Weighted clusters for the spin-1 bilinear-biquadratic model on the doubled hexagonal close-packed lattice, J = (1, 1, 1), b = 1.5

Spins 1 sit on the infinite doubled hexagonal close-packed lattice (two copies, or layers, joined site by site). Its 3D cell has four sites (A1 to A4), and A1(1,0,0) is A1 shifted by (1,0,0) cells. Each cell's 26 bonds form three symmetry classes:
class 1, J₁ = 1: A1–A1(1,0,0), A1–A1(0,1,0), A1–A1(1,1,0), A2–A2(1,0,0), A2–A2(0,1,0), A2–A2(1,1,0), A3–A3(1,0,0), A3–A3(0,1,0), A3–A3(1,1,0), A4–A4(1,0,0), A4–A4(0,1,0), A4–A4(1,1,0) (in a layer, making sheets)
class 2, J₂ = 1: A1–A3, A1–A3(−1,0,0), A1–A3(0,1,0), A1–A3(0,0,−1), A1–A3(−1,0,−1), A1–A3(0,1,−1), A2–A4, A2–A4(−1,0,0), A2–A4(0,1,0), A2–A4(0,0,−1), A2–A4(−1,0,−1), A2–A4(0,1,−1) (in a layer, making separate nets)
class 3, J₃ = 1: A1–A2, A3–A4 (rungs, making dimers)
H = Σ J [Sᵢ·Sⱼ + b (Sᵢ·Sⱼ)²] counts each bond once, with b = 1.5 and ħ = 1. Bound the ground-state energy per site, e.

Bounds are rounded outwards (lower ones down, upper ones up), and a tiny safety margin can shift even round values. Unless stated otherwise, gaps and percentages come from the printed numbers.

Let c₁, c₂, c₃ be the means of ⟨S·S⟩ over each class and q₁, q₂, q₃ those of ⟨(S·S)²⟩ over each class. Then e = 3c₁ + 3c₂ + 0.5 c₃ + 4.5 q₁ + 4.5 q₂ + 0.75 q₃. One bond has S·S = −2, −1, 1 at total spin 0, 1, 2, with levels 4, 0.5, 2.5. Term by term, e ≥ (13/2) × 0.5 = 3.2500.

Any state bounds e from above. These repeat a unit along the given cell vectors, perhaps with commuting or disjoint gates on top, so that interval arithmetic can evaluate them on the infinite lattice.
optimized unit | repeated by | e ≤
16 unentangled spins | (2,0,0) (0,2,0) (0,0,1) | 10.75 + 10⁻⁶
two 8-site clusters | (2,0,0) (0,2,0) (0,0,1) | 10.6068
two 8-site clusters joined by five 3-site gates | (2,0,0) (1,2,0) (0,0,1) | 10.5481

For Anderson's cluster bound, spread one cell's total couplings, 12 for c₁, 12 for c₂, 2 for c₃, 18 for q₁, 18 for q₂ and 3 for q₃, over the matching terms in a cluster, to make an operator W. Averaged over its symmetry copies, ⟨W⟩ = 4e in the ground state, so e ≥ λ/4 for its lowest eigenvalue λ. The weights can be tuned, and other terms added with weights that cancel over equivalent places, since neither changes that average. These are five of 25 clusters tried with tuned weights, each the best trade-off of bound and simplicity in its size range, except IV, picked as a weaker contrast:
I, a tetrahedron with one of its 29 neighbours: A1, A3, A3(−1,0,0), A3(0,1,0), A2
II, a class-1 triangle with three of its 26 neighbours: A1, A1(1,0,0), A1(0,−1,0), A2(1,0,0), A3, A3(0,0,−1)
III, a class-1 bond with six of its 20 neighbours: A1, A1(1,0,0), A1(0,−1,0), A1(1,1,0), A3, A3(0,0,−1), A2, A2(1,0,0)
IV, a tetrahedron with four of its 29 neighbours: A1, A3, A3(−1,0,0), A3(0,1,0), A2, A4, A4(−1,0,0), A4(0,1,0)
V, a class-1 bond with six of its 20 neighbours and one further site: A1, A1(1,0,0), A1(0,−1,0), A1(1,1,0), A3, A3(0,0,−1), A2(0,−1,0), A2, A2(1,0,0)

The table has certified lower bounds on e, with the number of free weights in brackets. The gap is from a row's best bound to the best trial state's energy, relative to 2.4519, that state's depth below the infinite-temperature energy 13.
cluster | sites | bonds by class | equal weights | tuned weights | added pair terms | added four-site terms | gap | seconds
I | 5 | 3+3+1 | 7.7499 | none free | none free | none free | 114% | <0.1
II | 6 | 3+6+1 | 8.2913 | 8.3760 (4) | none free | 8.3823 (7) | 88% | 0.4
III | 8 | 6+6+2 | 7.8368 | 8.6865 (8) | 8.7056 (12) | 8.7217 (23) | 74% | 2
IV | 8 | 6+6+4 | 8.2213 | 8.2213 (2) | none free | none free | 95% | 0.3
V | 9 | 8+6+3 | 7.2964 | 8.7248 (12) | 8.7300 (20) | not run | 74% | 5
On V, tuned weights close 44% of the gap from 7.2964 and added pair terms 0.16%. The 6 sites of II beat the 8 of IV by 0.161.

Number the sites of III from 1 to 8. Each row's terms share its weight evenly.
for | terms | equal weight | mean in a ground state of that W | tuned weight
c₁ | 1–2 | 2 | 0.376 | 3.5
c₁ | 1–3, 2–3 | 4 | −0.583 | 5.7
c₁ | 1–4, 2–4 | 4 | −0.572 | 2.6
c₁ | 7–8 | 2 | −0.978 | 0.2
c₂ | 1–5, 1–6, 2–5, 2–6 | 8 | −0.581 | 10.1
c₂ | 3–5, 3–6 | 4 | −0.572 | 1.9
c₃ | 1–7, 2–8 | 2 | −0.109 | 2
q₁ | 1–2 | 3 | 1.602 | 5.7
q₁ | 1–3, 2–3 | 6 | 1.107 | 10.4
q₁ | 1–4, 2–4 | 6 | 1.095 | 1.7
q₁ | 7–8 | 3 | 1.001 | 0.2
q₂ | 1–5, 1–6, 2–5, 2–6 | 12 | 1.103 | 13.9
q₂ | 3–5, 3–6 | 6 | 1.078 | 4.1
q₃ | 1–7, 2–8 | 3 | 1.198 | 3
Equal weights let c₁ be −0.978 on 7–8 but 0.376 on the equivalent 1–2. Tuning gives these two terms the weights 0.20 and 3.5, and both means become −0.258 in a mixture of the tuned W's lowest states. For total Sᶻ = 1, 2, 3, 4, 5, W's lowest levels are 34.7394, 34.7394, 34.7394, 34.7992, 35.0844, and no other sector goes below the least of them. With these rounded weights, interval Cholesky factorization proves W ≥ 34.7393, so e ≥ 8.6848. The table's 8.6865 comes from a separate certificate, with the weights tuned to seven decimals.

That optimum still tells apart operators that the lattice makes equivalent. Added terms equalize the sets (a) and (b) in turn.
set | added terms | mean just before its turn | weight
(a) | S·S on 1–8, 2–7 | 0.224 | 0.49
(a) | S·S on 3–7, 3–8 | −0.152 | −0.62
(a) | S·S on 4–7, 4–8 | −0.285 | 0.13
(b) | (S·S)² on 1–8, 2–7 | 1.469 | 0.42
(b) | (S·S)² on 3–7, 3–8 | 1.401 | −0.57
(b) | (S·S)² on 4–7, 4–8 | 1.593 | 0.15
The 14 earlier weights are now 3.57, 5.67, 2.47, 0.29, 9.36, 2.64, 2, 5.65, 10, 2.03, 0.32, 13.22, 4.78, 3. With this rounding, W ≥ 34.8191, so e ≥ 8.7047, a gain of 0.0199. With unrounded weights, the two steps bring 58% and 42% of the gain. The table's 8.7056 comes from a separate certificate, with the weights tuned to seven decimals.

The best lower bound is the table's entry for V with added pair terms, whose certificate isn't printed. So 8.7300 ≤ e ≤ 10.5481, which is 0.2019 to 2.0200 below the unentangled state's 10.75.
uncertified mean | optimum of cluster V | best trial state | difference × coefficient in e
c₁ | −0.2451 | −0.0713 | 0.5214
c₂ | −0.5824 | −0.0687 | 1.5411
c₃ | −0.4352 | −0.0239 | 0.2057
q₁ | 1.2327 | 1.1340 | −0.4442
q₂ | 1.1208 | 1.1340 | 0.0594
q₃ | 1.1192 | 1.0322 | −0.0653
The last column adds up to 1.8181, which is cluster V's gap.

Retuning cluster III, without added terms, at other values of b gives these bounds, beside some of its uncertified means:
b | e ≥ | q₁ | q₂ | q₃
0 | −3.8114 | 1.66 | 1.69 | 2.25
0.5 | 0.9296 | 1.32 | 1.18 | 1.24
1 | 4.8653 | 1.25 | 1.13 | 1.16
2 | 12.4553 | 1.20 | 1.13 | 1.04
2.5 | 16.2038 | 1.19 | 1.13 | 1.04
3.5 | 23.6514 | 1.13 | 1.15 | 1.03
Used as a trial state at another b, the original ground state has energy e + (3q₁ + 3q₂ + 0.5 q₃)(b − 1.5), which can't be below that row's bound. Since e ≤ 10.5481, b = 3.5 gives 3q₁ + 3q₂ + 0.5 q₃ ≥ (23.6514 − 10.5481)/2 ≥ 6.551 and b = 0 gives 3q₁ + 3q₂ + 0.5 q₃ ≤ (−3.8114 − 10.5481)/(−1.5) ≤ 9.573.